Temple and Schur bounds for Cr₂Cu₂ as a butterfly

Sites 1, 2 are Cr³⁺ (s = 3/2); sites 3, 4 are Cu²⁺ (s = 1/2). H = Σ J Sᵢ·Sⱼ over 5 bonds (model values, cm⁻¹):
J = 24 on 2–3
J = 22 on 1–3
J = 20 on 1–4, 2–4
J = 11 on 1–2
Bound E(S), the lowest energy of total spin S, and find the ground state's spin.

Bounds are rounded outwards (lower ones down, upper ones up), and the terms of Schur's sum are rounded up. Errors and differences come from the printed numbers.

With S(…) summing spins, H is H₀ = 11 S₁·S₂ + 20 S(1,2)·S(3,4) plus V = 2 S₁·S₃ + 4 S₂·S₃. If S(1,2) and S(3,4) have spins a and b, H₀ has Kambe's levels ε = −4.5 a(a+1) − 10 b(b+1) + 10 S(S+1) − 41.25. Piece by piece,
  2 S₃·S(1,2) ≥ −2×(1/2)×(3 + 1) = −4
  2 S₂·S₃ ≥ −2×(1/2)×(3/2 + 1) = −2.5
Pairs in several pieces get their full J: 2×2 = 4 on 2–3. So V ≥ −4 − 2.5 = −6.5.

By Weyl, a sector's nth level is at least its nth ε − 6.5; ρ is this bound for n = 2. Its first Kambe state has ⟨H⟩ = η ≥ E, where each bond of V adds J × projection factors × the dot product of the groups it joins. V's squared elements w to other states follow from 6j symbols, and only nonzero ones are listed. Temple gives E ≥ η − Σw/(ρ − η) if η < ρ. The Schur complement gives E ≥ L if L < ρ and Σ w/(ε − 6.5 − L) ≤ η − L.

S = 1, 4 multiplets: (a, b) = (2, 1) at ε = −68.25, (1, 1) at −50.25, (0, 1) at −41.25, (1, 0) at −30.25.
  η = −68.25 + 2×(1/2)×(1/2)×(−3) + 4×(1/2)×(1/2)×(−3) = −72.75, and ρ = −56.75.
  To (1, 1) at −50.25: w = (2 − 4)²×1/4 = 1
  To (1, 0) at −30.25: w = (2 − 4)²×1/2 = 2
  Temple: E ≥ −72.75 − 3/16 ≥ −72.9375.
  Schur: L = −72.8675 works, as 1/16.1175 + 2/36.1175 ≤ 0.06205 + 0.05538 = 0.11743 ≤ 0.1175.

S = 0, 2 multiplets: (a, b) = (1, 1) at ε = −70.25, (0, 0) at −41.25.
  η = −70.25 + 2×(1/2)×(1/2)×(−2) + 4×(1/2)×(1/2)×(−2) = −73.25, and ρ = −47.75.
  To (0, 0) at −41.25: w = (2 − 4)²×15/16 = 3.75
  Temple: E ≥ −73.25 − 3.75/25.5 ≥ −73.3971.
  Schur: L = −73.3963 works, as 3.75/25.6463 ≤ 0.14622 ≤ 0.1463.

Diagonalization certifies −72.83819 ≤ E(1) ≤ −72.83818. Errors from that upper end, relative to η − E ≈ −72.75 + 72.83818 = 0.08818, with Schur and Ritz keeping the lowest Kambe states exactly:
  Weyl: ≥ −74.75 (2168%)
  Temple: ≥ −72.9375 (113%)
  1 state: ≥ −72.8675 (33%), ≤ −72.75 (100%)
  2 states: ≥ −72.8457 (8.5%), ≤ −72.7975 (46%)
  3 states: ≥ −72.8456 (8.4%), ≤ −72.7976 (46%)
Second-order perturbation theory, −72.75 − 1/18 − 2/38 ≈ −72.8582, is too low by 23% of η − E.

For other spins Weyl gives E(2) ≥ −61.75 from (3, 1), E(3) ≥ −1.75 from (3, 1), E(4) ≥ 78.25 from (3, 1). So S = 0 is lowest, by between −72.83819 + 73.25 = 0.41181 and −72.83818 + 73.3963 = 0.55812 cm⁻¹.